A particle in a heptomino

· · A ·
· · B C
D E F ·
G · · ·

A to G are unit squares. Bound the lowest eigenvalue λ of the continuum −∇² in the lettered region, with ψ = 0 on its walls. Is the five-point finite-difference eigenvalue a bound here?

Bounds are rounded outwards (lower ones down, upper ones up). Gaps and percentages come from the printed bounds.

Enlarging the region lowers λ, so the enclosing 4×4 box gives λ ≥ π²(1/16 + 1/16) ≥ 1.233. Rounding it into a disc of the same area 7 also lowers it (Faber–Krahn), so λ ≥ 2.4048²π/7 ≥ 2.595. Along a wall-to-wall chord of length ℓ, the kinetic energy is at least π²/ℓ² per unit probability. Summed over the axis-parallel chords through a point, 1/ℓ² is 1/9 + 1/9 = 2/9 in F; 1/9 + 1/4 = 13/36 in B and D; 1/9 + 1 = 10/9 in A and E; 1/4 + 1 = 5/4 in C and G. So λ ≥ 2π²/9 ≥ 2.193.

The inscribed 1×3 rectangle ABF gives λ ≤ 10π²/9 ≤ 10.97. A better trial state mixes the normalized ground states of four rectangles, each extended by zero: u₁ on ABF (1×3, level 10.97), u₂ on DEF (3×1, level 10.97), u₃ on BC (2×1, level 12.34) and u₄ on DG (1×2, level 12.34). Where they overlap, (∫uᵢuⱼ, ∫∇uᵢ·∇uⱼ) is (0.128, 0.282) for u₁u₂; (0.429, 1.54) for u₁u₃; (0.214, 0.767) for u₂u₄. These are rounded to the safe side, and ψ = 10u₁ + 5u₂ + 7u₃ + 2u₄ has ∫ψ² ≥ 255.14 and ∫|∇ψ|² ≤ 2284.41, so λ ≤ 8.954.

Hersch's method gives each shared edge its own number p, and adds p∫ψ² over that edge to the energy on one side and −p∫ψ² on the other, which changes nothing in total. Each square then separates into intervals with these Robin coefficients at their ends (∞ at walls), and λ is at least the lowest square's level. The table gives each interval's two coefficients and its ground state, with rounded constants and coordinates measured within the square, and adds up the exact levels, each rounded down.

square | x ends: ground state | y ends: ground state | level ≥
A | (∞, ∞): sin(πx) | (−1.9, ∞): sinh(1.80(1−y)) | 9.86 − 3.24 = 6.62
B | (∞, 1.9): sin(2.27x) | (0.3, 1.9): sin(1.23(1−y) + 0.58) | 5.14 + 1.52 = 6.66
C | (−1.9, ∞): sinh(1.80(1−x)) | (∞, ∞): sin(πy) | −3.24 + 9.86 = 6.62
D | (∞, −0.4): sin(1.26x) | (1.9, ∞): sin(2.27(1−y)) | 1.59 + 5.14 = 6.73
E | (0.4, −1.7): cosh(1.76x + 0.23) | (∞, ∞): sin(πy) | −3.12 + 9.86 = 6.74
F | (1.7, ∞): sin(2.22(1−x)) | (∞, −0.3): sin(1.35y) | 4.94 + 1.82 = 6.76
G | (∞, ∞): sin(πx) | (∞, −1.9): sinh(1.80y) | 9.86 − 3.24 = 6.62

Hence λ ≥ 6.62, set by A, C and G. Subdividing tightens this. Each row below uses the optimal p on its grid for the lower bound, and Rayleigh–Ritz with piecewise biquadratic functions for the upper one. Graded parts grow as 1:3:5:… from both ends.

parts per side | numbers p | functions | lower | upper | gap/upper | time
1 | 6 | 13 | 6.69 | 8.00 | 16% | 7 ms
2 equal | 40 | 81 | 7.05 | 7.87 | 10% | 20 ms
4 equal | 192 | 385 | 7.39 | 7.79 | 5.1% | 30 ms
8 equal | 832 | 1665 | 7.58 | 7.76 | 2.3% | 90 ms
8 graded | 832 | 1665 | 7.658 | 7.743 | 1.1% | 90 ms
16 graded | 3456 | 6913 | 7.714 | 7.740 | 0.34% | 0.4 s

The certificate's 6.62 closes 78% of the gap between Faber–Krahn's 2.595 and the upper bound 7.740.

On a box, the five-point Laplacian always underestimates λ. On this region it gives, in floating point:

spacing | inner points | eigenvalue | verdict
1/2 | 13 | 7.775 | too high
1/3 | 40 | 7.976 | too high
1/4 | 81 | 7.970 | too high
1/6 | 205 | 7.914 | too high
1/8 | 385 | 7.872 | too high
1/12 | 913 | 7.825 | too high
1/16 | 1665 | 7.801 | too high
1/24 | 3841 | 7.777 | too high

So it is not a lower bound here.